Ising model on the Cairo pentagonal lattice, with J₁, J₂, J₃, J₆ and h

The infinite Cairo pentagonal lattice has sites (0,0), (4,4) of type A and (1,−3), (−3,−1), (3,1), (−1,3) of type B, repeated with periods (8,0) and (0,8), with metric R² = x² + y². Each site has a spin σ = ±1, and H = Σ J σᵢσⱼ − Σ h σᵢ, counting each pair once, with couplings labelled by symmetry class.

class | R² | example | pairs per site
1 | 8 | (5,−1) to (3,1), B–B | 1/3
2 | 10 | (0,0) to (3,1), A–B | 4/3
3 | 20 | (3,1) to (−1,3), B–B | 4/3
6 | 40 | (−3,−1) to (3,1), B–B | 2/3

Bound the ground-state energy per site, E₀, for (J₁, J₂, J₃, J₆, h) = (−10, 4, 1, 4, 11), (4, 4, 1, 1, 3), (4, 1, 1, −1, 5), (10, 8, 2, −2, 23), (3, −2, 1, 1, 1) and (5, 4, 2, 1, 10).

With spatial averages M = ⟨σ⟩ and C = ⟨σᵢσⱼ⟩, the energy per site is E = (1/3)J₁C₁ + (4/3)J₂C₂ + (4/3)J₃C₃ + (2/3)J₆C₆ − (1/3)hM_A − (2/3)hM_B. An inequality that holds in every state of a small cluster can be averaged over all the cluster's symmetry images. That makes it a linear constraint on these moments in any configuration, periodic or not. Below, a, b, c, … are the values on a cluster's sites, in order, and brackets give the classes of their pairs. Each step adds a constraint that the last optimum violates, and minimizes E again. The steps were picked from a wider search, with the final certificate known.

For (−10, 4, 1, 4, 11), E = −(11/3)M_A − (22/3)M_B − (10/3)C₁ + (16/3)C₂ + (4/3)C₃ + (8/3)C₆. Term by term, E ≥ −71/3 at the moments (M_A, M_B, C₁, C₂, C₃, C₆) = (1, 1, 1, −1, −1, −1).
On the pair a (0,0), b (3,1) [types AB; in class 2], L₁ = ⟨(1−a)(1−b)⟩ = 1 − M_A − M_B + C₂ ≥ 0. It was −2 at the last optimum; now linear programming gives E ≥ −49/3 at (−1, 1, 1, −1, −1, −1).
On (−3,−1), (3,1) [types BB; in class 6], L₂ = ⟨(1−a)(1−b)⟩ = 1 − 2M_B + C₆ ≥ 0. It was −2; now E ≥ −38/3 at (0, 0, 1, −1, −1, −1).
On the straight row a (−3,−1), b (0,0), c (3,1) [types BAB; ab, bc in class 2; ac in 6], ⟨(a+b+c)²⟩ = 3 + 4C₂ + 2C₆ ≥ 1, as the sum is odd, so L₃ = 1 + 2C₂ + C₆ ≥ 0. It was −2; now E ≥ −11 at (1, 0, 1, 0, −1, −1).
On (1,−3), (3,1), (−1,3) [types BBB; ab, bc in 3; ac in 6], (a+b+c)² ≥ 1 gives L₄ = 1 + 2C₃ + C₆ ≥ 0. It was −2, but (−1, 1, 1, −1, −1, 1) still reaches −11.
On (3,1), (−1,3) [types BB; in class 3], L₅ = ⟨(1−a)(1−b)⟩ = 1 − 2M_B + C₃ ≥ 0. It was −2; now E ≥ −91/9 at (1/3, 1/3, 1, −1/3, −1/3, −1/3).
On the square a (1,−3), b (−3,−1), c (3,1), d (−1,3) [types BBBB; ab, ac, bd, cd in 3; ad, bc in 6], ⟨(a+b+c+d−1)²⟩ = 5 − 8M_B + 8C₃ + 4C₆ ≥ 1, so L₆ = 1 − 2M_B + 2C₃ + C₆ ≥ 0. It was −2/3; now E ≥ −29/3 at (1, 0, 1, 0, 0, −1).
The certificate is E + 29/3 = (11/3)L₁ + (7/6)L₂ + (5/6)L₃ + (2/3)L₆ + (10/3)(1 − C₁), in which no term is negative. From above, a search of periodic cells suggests σ = −1 only where x + y ≡ 2, 4, 6 mod 16 (12-site cell). Per cell 0 of 4, 8 of 16, 8 of 16 and 8 of 8 pairs are antiparallel, which matches the optimum, so E₀ = −29/3.
Relative to the ordering energy (a uniformly random configuration’s energy minus this one’s), 29/3, the gap went 145%, 69%, 31%, 14%, 14%, 4.6%, 0, and dropping one constraint reopens it to 62% (L₁), 24% (L₂), 17% (L₃) or 4.6% (L₆). For general couplings the multipliers are h/3 on L₁, (h − 4J₃)/6 on L₂, (4J₂ − h)/6 on L₃, 2J₃/3 on L₆, −J₁/3 on (1 − C₁) and (2J₆ − 2J₂)/3 on (1 + C₆). Varying J₃ alone, the proof holds for 0 ≤ J₃ ≤ 11/4. Below 0 the structure is beaten by σ = −1 on type A and σ = +1 on type B, with moments (−1, 1, 1, −1, 1, 1).

For (4, 4, 1, 1, 3), E = −M_A − 2M_B + (4/3)C₁ + (16/3)C₂ + (4/3)C₃ + (2/3)C₆. With L₁ to L₆, E ≥ −22/3 at (0, 0, −1, −1, −1, 1).
On (0,0), (3,1), (−1,3) [types ABB; ab, ac in 2; bc in 3], (a+b+c)² ≥ 1 gives L₇ = 1 + 2C₂ + C₃ ≥ 0. It was −2; now E ≥ −17/3 at (−1, 1, −1, −1, 1, 1).
On (5,−1), (3,1) [types BB; in class 1], L₈ = ⟨(1−a)(1−b)⟩ = 1 − 2M_B + C₁ ≥ 0. It was −2; now E ≥ −14/3 at (0, 0, −1, −1, 1, 1).
On (3,1), (−1,3), (1,5) [types BBB; bc in 1; ab, ac in 3], (b+c−a)² ≥ 1 gives L₉ = 1 + C₁ − 2C₃ ≥ 0. It was −2; now E ≥ −9/2 at (1/2, 0, −1, −1/2, 0, 0).
On the centred square a (1,−3), b (−3,−1), c (0,0), d (3,1), e (−1,3) [types BBABB; ac, bc, cd, ce in 2; ab, ad, be, de in 3; ae, bd in 6], ⟨(a+b+2c+d+e−1)²⟩ = 9 − 4M_A − 8M_B + 16C₂ + 8C₃ + 4C₆ ≥ 1, so L₁₀ = 2 − M_A − 2M_B + 4C₂ + 2C₃ + C₆ ≥ 0. It was −1/2; now E ≥ −25/6 at (1/2, 0, −1, −1/2, 0, 1/2).
The certificate is E + 25/6 = (1/3)L₁ + (7/6)L₇ + (1/6)L₈ + (7/12)L₉ + (2/3)L₁₀ + (7/12)(1 + C₁). Take σ = −1 only at (7,−5), (5,−1), (0,0), (−5,1), (11,1), (7,3), (−12,4), (1,5), (−3,7), (1,13), with periods (8,8), (16,−16) (24-site cell). Per cell 8 of 8, 24 of 32, 16 of 32 and 4 of 16 pairs are antiparallel, which matches the optimum, so E₀ = −25/6.
Relative to the ordering energy, 25/6, the gap went 76%, 36%, 12%, 8.0%, 0, and dropping one constraint reopens it to 4.0% (L₁), 20% (L₇), 4.0% (L₈), 12% (L₉) or 8.0% (L₁₀). The simpler choice of σ = −1 only at (5,−1), (0,0), (−5,1), (−1,3), (7,3), (4,4), with periods (8,8), (8,−8) (12-site cell) has moments (0, 0, −1, −1/2, 0, 0), so the certificate's nonzero term is L₁ = 1/2, and it lies (1/3)·(1/2) = 1/6 above the lower bound.

For (4, 1, 1, −1, 5), E = −(5/3)M_A − (10/3)M_B + (4/3)C₁ + (4/3)C₂ + (4/3)C₃ − (2/3)C₆. With L₁ to L₁₀, E ≥ −5 at (1, 0, −1, 0, −1, 1).
On the sites of L₉, (a+b+c)² ≥ 1 gives L₁₁ = 1 + C₁ + 2C₃ ≥ 0. It was −2; now E ≥ −35/9 at (1, 1/3, −1/3, 1/3, −1/3, 1).
On a (1,−3), b (−5,1), c (3,1), d (−1,3), e (1,5) [types BBBBB; de in 1; ac, bd, cd, ce in 3; ad in 6; ab, be in a further class 7, with R² = 52; ae, bc in a further class 9, with R² = 64], ⟨(b+c+2d+e−a−1)²⟩ = 9 − 8M_B + 4C₁ + 8C₃ − 4C₆ ≥ 1, so L₁₂ = 2 − 2M_B + C₁ + 2C₃ − C₆ ≥ 0. It was −2/3; now E ≥ −11/3 at (1, 0, −1, 0, 0, 1).
The certificate is E + 11/3 = (4/3)L₁ + (2/3)L₈ + (1/3)L₁₁ + (1/3)L₁₂ + (1/3)(1 − M_A) + (1/3)(1 − C₆). Take σ = −1 only at (1,−3), (−3,−1), (3,1), (−1,3), with periods (8,8), (8,−8) (12-site cell). Per cell 4 of 4, 8 of 16, 8 of 16 and 0 of 8 pairs are antiparallel, which matches the optimum, so E₀ = −11/3.
Relative to the ordering energy, 11/3, the gap went 36%, 6.1%, 0, and dropping one constraint reopens it to 18% (L₁), 9.1% (L₈) or 6.1% (L₁₂). Dropping just L₁₁ costs nothing. As M_B = (1/2)L₁₁ − (1/2)L₁₂ + (1/2)(1 − C₆), any configuration within ε of E₀ has −(3/2)ε ≤ M_B ≤ (3/2)ε.

For (10, 8, 2, −2, 23), E = −(23/3)M_A − (46/3)M_B + (10/3)C₁ + (32/3)C₂ + (8/3)C₃ − (4/3)C₆. With L₁ to L₁₂, E ≥ −43/3 at (0, 1/2, 0, −1/2, 0, 1).
The certificate is E + 43/3 = (23/3)L₁ + (1/2)L₅ + (3/2)L₇ + 3L₈ + (1/3)L₁₂ + (1 − C₆). Take σ = −1 only where x + y ≡ 0, 6, 10 mod 16 (12-site cell). Per cell 2 of 4, 12 of 16, 8 of 16 and 0 of 8 pairs are antiparallel, which matches the optimum, so E₀ = −43/3.
Relative to the ordering energy, 43/3, dropping one constraint reopens the gap to 65% (L₁), 14% (L₈) or 1.6% (L₁₂). Dropping just L₅ or L₇ costs nothing. For general couplings the multipliers are h/3 on L₁, (h − 2J₁)/6 on L₅, (4J₂ − h)/6 on L₇, (J₁ + 2J₂ − 4J₃)/6 on L₈, (J₁ − 2J₂ + 4J₃)/6 on L₁₂ and (2J₂ − J₁ − 4J₃ − 4J₆)/6 on (1 − C₆). Varying h alone, the proof holds for 20 ≤ h ≤ 32. Below 20 the structure is beaten by σ = −1 only at (1,−3), (5,−1), (−5,1), (−1,3), (4,4), with periods (8,8), (8,−8) (12-site cell), with moments (1/2, 0, −1, −1/2, 0, 1). Above 32 it is beaten by σ = −1 only where x + y ≡ 2, 14 mod 16 (12-site cell), with moments (1, 1/2, 0, 1/2, 0, 1).

For (3, −2, 1, 1, 1), E = −(1/3)M_A − (2/3)M_B + C₁ − (8/3)C₂ + (4/3)C₃ + (2/3)C₆. With L₁ to L₁₂, E ≥ −14/3 at (1, 0, −1, 1, 0, −1).
On the sites of L₁, L₁₃ = ⟨(1−a)(1+b)⟩ = 1 − M_A + M_B − C₂ ≥ 0. It was −1; now E ≥ −13/3 at (0, 0, −1, 1, 0, −1).
On the sites of L₇, (b+c−a)² ≥ 1 gives L₁₄ = 1 − 2C₂ + C₃ ≥ 0. It was −1; now E ≥ −19/6 at (1/2, 0, −1, 1/2, 0, −1).
On the sites of L₃, (a−b+c)² ≥ 1 gives L₁₅ = 1 − 2C₂ + C₆ ≥ 0. It was −1; now E ≥ −5/2 at (1/2, 0, −1, 1/2, 0, 0).
On the sites of L₁₀, ⟨(a+b−2c+d+e+1)²⟩ = 9 − 4M_A + 8M_B − 16C₂ + 8C₃ + 4C₆ ≥ 1, so L₁₆ = 2 − M_A + 2M_B − 4C₂ + 2C₃ + C₆ ≥ 0. It was −1/2; now E ≥ −7/3 at (0, 0, −1, 1/2, 0, 0).
The certificate is E + 7/3 = (2/3)L₈ + (1/6)L₁₁ + (1/3)L₁₄ + (1/3)L₁₅ + (1/3)L₁₆ + (1/6)(1 + C₁). Take σ = −1 only at (1,−3), (−3,−1), (5,−1), (0,0), (−1,3), (−4,4), with periods (8,8), (8,−8) (12-site cell). Per cell 4 of 4, 4 of 16, 8 of 16 and 4 of 8 pairs are antiparallel, which matches the optimum, so E₀ = −7/3.
Relative to the ordering energy, 7/3, the gap went 100%, 86%, 36%, 7.1%, 0, and dropping one constraint reopens it to 29% (L₈), 4.8% (L₁₁), 14% (L₁₄), 14% (L₁₅) or 7.1% (L₁₆). For general couplings the multipliers are 2h/3 on L₈, (2J₂ + 4J₃ + 2J₆ − h)/6 on L₁₁, (−2J₂ − 2J₆ − h)/3 on L₁₄, (2J₆ − h)/3 on L₁₅, h/3 on L₁₆ and (2J₁ − 2J₂ − 4J₃ − 2J₆ − 3h)/6 on (1 + C₁). Varying J₆ alone, the proof holds for 1/2 ≤ J₆ ≤ 3/2. Above 3/2 the structure is beaten by σ = −1 only where y ≡ 1 mod 4 (6-site cell), with moments (1, 0, −1, 0, 0, −1).

For (5, 4, 2, 1, 10), E = −(10/3)M_A − (20/3)M_B + (5/3)C₁ + (16/3)C₂ + (8/3)C₃ + (2/3)C₆. With L₁ to L₁₆, E ≥ −53/9 at (5/9, 1/3, −1/3, −1/9, −1/3, 1/3).
On a (1,−3), b (0,0), c (3,1), d (−1,3) [types BABB; ab, bc, bd in 2; ac, cd in 3; ad in 6], ⟨(a+b+c+d−1)²⟩ = 5 − 2M_A − 6M_B + 6C₂ + 4C₃ + 2C₆ ≥ 1, so L₁₇ = 2 − M_A − 3M_B + 3C₂ + 2C₃ + C₆ ≥ 0. It was −2/9; now E ≥ −35/6 at (1/2, 1/4, −1/2, −1/4, −1/4, 1/2).
On a (5,−1), b (0,0), c (3,1), d (−1,3), e (1,5) [types BABBB], add these lines, whose means follow the arrows:
  −2b → −2M_A
  −a − 3(c + d + e) → −10M_B
  3de + ac → 4C₁
  4bd + 2bc → 6C₂
  3(cd + ce) → 6C₃
  2be − 2ab → 0, in a further class 4, with R² = 26
  ae − ad → 0, in class 7
Over 2⁵ states the least sum is −8, so L₁₈ = 4 − M_A − 5M_B + 2C₁ + 3C₂ + 3C₃ ≥ 0. It was −1/4; now E ≥ −29/5 at (3/5, 1/5, −3/5, −1/5, −1/5, 1/5).
The certificate is E + 29/5 = (38/15)L₁ + (14/15)L₈ + (2/5)L₁₀ + (7/15)L₁₁ + (4/15)L₁₇ + (2/15)L₁₈. Take σ = −1 only where 4x + 3y ≡ 0, 3, 9, 17, 19, 20, 21, 23, 31, 37 mod 40 (30-site cell). Per cell 8 of 10, 24 of 40, 24 of 40 and 8 of 20 pairs are antiparallel, which matches the optimum, so E₀ = −29/5.
Relative to the ordering energy, 29/5, the gap went 1.5%, 0.57%, 0, and dropping one constraint reopens it to 26% (L₁), 6.3% (L₈), 3.4% (L₁₀), 5.4% (L₁₁), 0.84% (L₁₇) or 0.57% (L₁₈). The simpler choice of σ = −1 only where y ≡ 1 mod 4 (6-site cell) has moments (1, 0, −1, 0, 0, −1), so the certificate's nonzero term is L₁₈ = 1, and it lies (2/15)·1 = 2/15 above the lower bound.

The searches whose results were kept took 0.5 s.